Slicing a valley into transverse oscillators

A particle in two dimensions has H = −∇² + V with V = 4x⁴ + 16x⁴y² (ħ²/2m = 1). E₀ is its lowest energy. Bound E₀ from below by solving for y at fixed x, and from above by a trial state.

Bounds are rounded outwards (lower ones down, upper ones up). Gaps and percentages come from the rounded numbers as printed.

At fixed x the y oscillator has energy at least 4x². So E₀ is at least the lowest level of a particle on the line, for which now V = 4x⁴ + 4x². Its ground state is even, so work on x > 0. For real W(x), integrating ‖ψ′ + Wψ‖² by parts gives H = A†A + U, with A = d/dx + W and U = V + W′ − W² (W(0) = 0 leaves no boundary term). As A†A ≥ 0, E₀ ≥ inf U, and a number lies under U if the difference can be written with no negative term.

With W = ax, U = 4x⁴ + (4 − a²)x² + a, and inf U is largest near a = 2.38. For W = 5x/2,
  W′ = 5/2 and W² = 25x²/4
  U = 4x⁴ − 9x²/4 + 5/2
  U − 13/6 = 4x⁴ − 9x²/4 + 1/3 = 4(x² − 9/32)² + 13/768 ≥ 0
so E₀ ≥ 13/6 > 2.16.

With W = bx² + ax, U = (4 − b²)x⁴ − 2abx³ + (4 − a²)x² + 2bx + a, and inf U is largest near a = 2.36 and b = 0.464. For W = x²/3 + 7x/3,
  W′ = 2x/3 + 7/3 and W² = x⁴/9 + 14x³/9 + 49x²/9
  U = 35x⁴/9 − 14x³/9 − 13x²/9 + 2x/3 + 7/3
  U − 7/3 = 35x⁴/9 − 14x³/9 − 13x²/9 + 2x/3 = x(x − 1/2)²(35x/9 + 55/24) + (1/24)x(x − 3/2)² ≥ 0
so E₀ ≥ 7/3 > 2.33.

Upper bound, in the plane. Under ψ², let x and y be independent Gaussians with variances α and β, and means 0. The Gaussian has ⟨H⟩ = 1/(4α) + 1/(4β) + 12α² + 48α²β, and α = 1/6 and β = 1/2 give E₀ ≤ 3/2 + 1/2 + 1/3 + 2/3 = 3.

So 2.33 ≤ E₀ ≤ 3.00, a gap of 24% of the zero-point energy. Numerically (uncertified) E₀ ≈ 2.787. On the same scale the lower bounds 2.16 and 2.33 miss it by 22% and 16%, and the upper by 7.6%. The problem on the line has its level near 2.484, so slicing causes 66% of the best lower bound's miss.